A donor with mass ratio 2 in a magnetic field of 0.8, m = −1, odd in z: a lower bound from the local energy, built term by term

An electron moves at distance r from a charge 1 fixed at the origin, and at distance ρ from the z axis. Its mass is 2 along z and 1 across, so throughout, the z terms of ∇² and of products of gradients are divided by 2. A magnetic field of strength 0.8 is parallel to z. In the symmetric gauge, and with spin left out, it adds 0.8²/8 times the squared distance from the axis, and 0.8/2 times the angular momentum about it. E is the lowest level with angular momentum −1 about the z axis that is odd in z. In the crystal's effective atomic units
  H = −∇²/2 + V, with V = −1/r − 2/5 + 2ρ²/25.
A large variational calculation gives E ≈ 0.142661 (computed), and the continuum for this symmetry starts at 0.4. The task is to prove a lower bound without a basis set.

The configurations are 0 ≤ ρ ≤ r. The lowest state is unique and has no nodes beyond those that its symmetry forces, so it is χ times a function of r and ρ, where χ = (x − iy)z. As ∇²χ = 0, ∇²(χf) = χΔf, where Δf = ∇²f + 2∇χ·∇f/χ. Then
  |∇r|² = 1/2 + ρ²/(2r²), |∇ρ|² = 1, ∇r·∇ρ = ρ/r, Δr = 5/r − ρ²/(2r³), Δρ = 3/ρ.

The local energy of φ = χ exp(−S) is
  W = Hφ/φ = V + ΔS/2 − |∇S|²/2.
For any state ψ of this form, integration by parts gives ⟨ψ|H − W|ψ⟩ = ∫|∇ψ − ψ∇φ/φ|²/2 ≥ 0, so E ≥ inf W (Barta's inequality). Here S must be finite inside the region. It may have cusps, but no kink across a surface, which would add a delta function to W. W is concave in the coefficients of S, so optimizing them is a convex problem with one constraint for each configuration, and only a few constraints are active. Adding a multiple of f to S changes W at the rate Δf/2 − ∇S·∇f. It can raise the best bound by at most its coefficient times the sum of these rates, weighted by the active constraints' Lagrange multipliers. Limits are for ε → 0⁺. Where W diverges, the constraint is that its leading coefficient is not negative, and the rates are those of that coefficient. The rates use the printed coefficients. Multipliers and optimized values are only computed. The multipliers add up to 1, apart from those where W diverges, and negligible ones are left out. “Proved” means that W ≥ the bound, with its denominators cleared, was verified rigorously for all configurations by Bernstein subdivision. Proved bounds are rounded down, and the gaps and their percentages come from the bounds and E as printed.

Start with S = αr, for which
  W = (5α − 2)/(2r) − αρ²/(4r³) − α²/4 − 2/5 − α²ρ²/(4r²) + 2ρ²/25.
With α = 0.5, E ≥ −0.47 is proved, which leaves a gap of 0.61 to the computed E.
At the optimum, the active constraints are:
  (1) r = 1/ε, ρ = 0 (far away, along the axis): W → −α²/4 − 2/5, multiplier 0.95
  (2) r = 0.5, ρ = 0.5 (perpendicular to the axis): W = −0.5α² + 4.5α − 2.38, multiplier 0.05
Constraint (2) lies on r = ρ, where
  W = (9α − 4)/(4ρ) − α²/2 − 2/5 + 2ρ²/25.

Each new term comes from a scan of simple ones, with constants sized from the variational wave function. Every candidate in turn is added, with all the coefficients roughly optimized, and one is picked by how much of the gap it closes, with a penalty for a long Δf. The other candidates shown are sampled afterwards, favouring those that gain, but leaving out any that beat it or nearly tie. Pairs of the candidates shown are tried too, though some may be skipped. A pair is kept only if it looks clearly better than those tried that include the term picked and have no tiny coefficient. The search also tries dropping a term that it added earlier, or changing any constant in it. These tries are reported only when they are adopted.

Round 1. About 70 candidates are tried for a term βf, including these:
  f = ρ³/r, Δf = 15ρ/r − 10ρ³/r³ + 3ρ⁵/(2r⁵).
  f = ρ⁴/(3 + r²), Δf = 24ρ²/(3 + r²) − 27ρ⁴/(3 + r²)² + 4r²ρ⁴/(3 + r²)³ + 4ρ⁶/(3 + r²)³.
  f = ln(1 + r), Δf = 5/(r(1 + r)) − ρ²/(2r³(1 + r)) − 1/(2(1 + r)²) − ρ²/(2r²(1 + r)²).
  f = ρ², Δf = 8.
  f = ρ, Δf = 3/ρ. It makes εW → 3β/2 at r = 2 + ε, ρ = ε, so β ≥ 0.
With all the coefficients optimized again:
  f | rates at (1), (2) | weighted sum | best β | bound
  ρ³/r | 0, 2.8 | 0.14 | no gain (meaning under about 1% of what is left to gain)
  ρ⁴/(3 + r²) | 0, 0.77 | 0.039 | no gain
  ln(1 + r) | 0, 2.4 | 0.12 | 0.11 | −0.44
  ρ² | 4, 3.5 | 4.0 | 0.12 | −0.01
  ρ | +∞, 2.5 | +∞ | 0.33 | −0.08
Keep ρ², so that S = αr + βρ².
With β = 0.12 and α = 0.6, E ≥ −0.011 is proved, which leaves a gap of 0.15.
At the optimum, the active constraints are:
  (1) r = 2.05, ρ = 2.05 (perpendicular to the axis): multiplier 0.91
  (2) r = 1/ε, ρ = 0 (far away, along the axis): W → −α²/4 + 4β − 2/5, multiplier 0.09

Round 2. About 70 candidates are tried for a term γf, including these:
  f = ρ⁴/(1 + r)², Δf = 24ρ²/(1 + r)² − 26ρ⁴/(r(1 + r)³) + ρ⁶/(r³(1 + r)³) + 3ρ⁶/(r²(1 + r)⁴) + 3ρ⁴/(1 + r)⁴.
  f = ρ²/(3 + r), Δf = 8/(3 + r) − 9ρ²/(r(3 + r)²) + ρ⁴/(2r³(3 + r)²) + ρ⁴/(r²(3 + r)³) + ρ²/(3 + r)³.
  f = ρ³/r², Δf = 15ρ/r² − 19ρ³/r⁴ + 4ρ⁵/r⁶.
  f = ln(3 + r), Δf = 5/(r(3 + r)) − ρ²/(2r³(3 + r)) − 1/(2(3 + r)²) − ρ²/(2r²(3 + r)²).
With all the coefficients optimized again:
  f | rates at (1), (2) | weighted sum | best γ | bound
  ρ⁴/(1 + r)² | −0.45, 0 | −0.41 | −0.11 | 0.026
  ρ²/(3 + r) | −0.22, 0 | −0.20 | −0.63 | 0.090
  ρ³/r² | −1.1, 0 | −1.0 | −0.19 | 0.105
  ln(3 + r) | −0.019, 0 | −0.017 | −0.73 | 0.000
Keep ρ³/r², so that S = αr + βρ² + γρ³/r².
With γ = −0.2, β = 0.16 and α = 0.66, E ≥ 0.103 is proved, which leaves a gap of 0.040.
At the optimum, the active constraints are:
  (1) r = 2.61, ρ = 1.72 (at 41° to the axis): multiplier 0.82
  (2) r = 3.2, ρ = 3.2 (perpendicular to the axis): multiplier 0.18

Round 3. About 70 candidates are tried for a term δf, including these:
  f = ρ³/(10 + r), Δf = 15ρ/(10 + r) − 11ρ³/(r(10 + r)²) + ρ⁵/(2r³(10 + r)²) + ρ⁵/(r²(10 + r)³) + ρ³/(10 + r)³.
  f = ln(20 + r² − ρ²), Δf = 3/(20 + r² − ρ²) − 2r²/(20 + r² − ρ²)² + 2ρ²/(20 + r² − ρ²)².
  f = r²/(3 + r²), Δf = 3(33 + 7r² − 4ρ²)/(3 + r²)³.
  f = rρ²/(3 + r²), Δf = 8r/(3 + r²) + 9ρ²/(r(3 + r²)) − ρ⁴/(2r³(3 + r²)) − 21rρ²/(3 + r²)² − 2ρ⁴/(r(3 + r²)²) + 4r³ρ²/(3 + r²)³ + 4rρ⁴/(3 + r²)³.
  f = ln(2 + ρ²), Δf = 8/(2 + ρ²) − 4ρ²/(2 + ρ²)².
  f = ρ⁴/(3 + r²).
With all the coefficients optimized again:
  f | rates at (1), (2) | weighted sum | best δ | bound
  ρ³/(10 + r) | 0.419, −1.65 | 0.047 | no gain
  ln(20 + r² − ρ²) | 0.0082, 0.075 | 0.020 | 1.4 | 0.124
  r²/(3 + r²) | −0.012, −0.12 | −0.031 | −0.15 | 0.110
  rρ²/(3 + r²) | 0.209, −1.25 | −0.054 | −0.27 | 0.119
  ln(2 + ρ²) | 0.011, −0.59 | −0.097 | −0.014 | 0.106
  ρ⁴/(3 + r²) | 1.27, −5.95 | −0.030 | no gain
Keep ln(20 + r² − ρ²), so that S = αr + βρ² + γρ³/r² + δ ln(20 + r² − ρ²).
With δ = 1.4, γ = −0.045, β = 0.157 and α = 0.465, E ≥ 0.1239 is proved, which leaves a gap of 0.019.
At the optimum, the active constraints are:
  (1) r = 3.2, ρ = 2.11 (at 41° to the axis): multiplier 0.85
  (2) r = 2.3, ρ = 2.3 (perpendicular to the axis): multiplier 0.13
  (3) r = 7, ρ = 0.3 (at 2° to the axis): multiplier 0.02
  (4) r = 1.5ε, ρ = ε (at the origin, at 42° to the axis): εW → 43α/27 + 1190γ/729 − 2/3, multiplier 0.068

Round 4. About 70 candidates are tried for a term ηf, including these:
  f = ρ²/(3 + r).
  f = ln(1 + r).
  f = ρ²/(10 + ρ²), Δf = 800/(10 + ρ²)³.
  f = ρ³/(10 + r)², Δf = 15ρ/(10 + r)² − 22ρ³/(r(10 + r)³) + ρ⁵/(r³(10 + r)³) + 3ρ⁵/(r²(10 + r)⁴) + 3ρ³/(10 + r)⁴.
  f = ln(3 + r).
  f = ln(10 + r²), Δf = 11/(10 + r²) − 2r²/(10 + r²)² − 2ρ²/(10 + r²)².
With all the coefficients optimized again:
  f | rates at (1), (2), (3), (4) | weighted sum | best η | bound
  ρ²/(3 + r) | −0.033, −0.33, 0.39, 0 | −0.063 | −0.27 | 0.1382
  ln(1 + r) | −0.044, −0.096, −0.0066, 1.6 | 0.059 | 0.32 | 0.1306
  ρ²/(10 + ρ²) | −0.055, −0.11, 0.38, 0 | −0.053 | −0.13 | 0.1284
  ρ³/(10 + r)² | 0.014, −0.019, 0.0077, 0 | 0.0096 | 0.37 | 0.1259
  ln(3 + r) | −0.026, −0.049, −0.0047, 0.53 | 0.0075 | 1.2 | 0.1298
  ln(10 + r²) | −0.032, −0.029, −0.011, 0 | −0.031 | −0.37 | 0.1323
Keep ρ²/(3 + r), so that S = αr + βρ² + γρ³/r² + δ ln(20 + r² − ρ²) + ηρ²/(3 + r).
With η = −0.27, δ = 1.27, γ = −0.027, β = 0.1926 and α = 0.464, E ≥ 0.138 is proved, which leaves a gap of 0.0047.

So far, S = 0.464r + 0.1926ρ² − 0.027ρ³/r² + 1.27 ln(20 + r² − ρ²) − 0.27ρ²/(3 + r)
gives E ≥ 0.138. The gap is 0.76% of the first one, and 1.8% of the binding energy. Optimized, all the terms give 0.1382, and leaving out one that was added earlier would give:
  without ρ²: −0.45
  without ρ³/r²: 0.1283
  without ln(20 + r² − ρ²): 0.113

The search went further. Those steps are left out, as each gained little or was not proved, but they did lead to a better bound. The best one proved is E ≥ 0.1385, which leaves a gap of 0.0042, and comes from
  S = 0.4749r + 0.1944ρ² − 0.015ρ³/r² + 1.23 ln(20 + r² − ρ²) − 0.31ρ²/(3 + r) − 0.004ρ⁶/r⁵.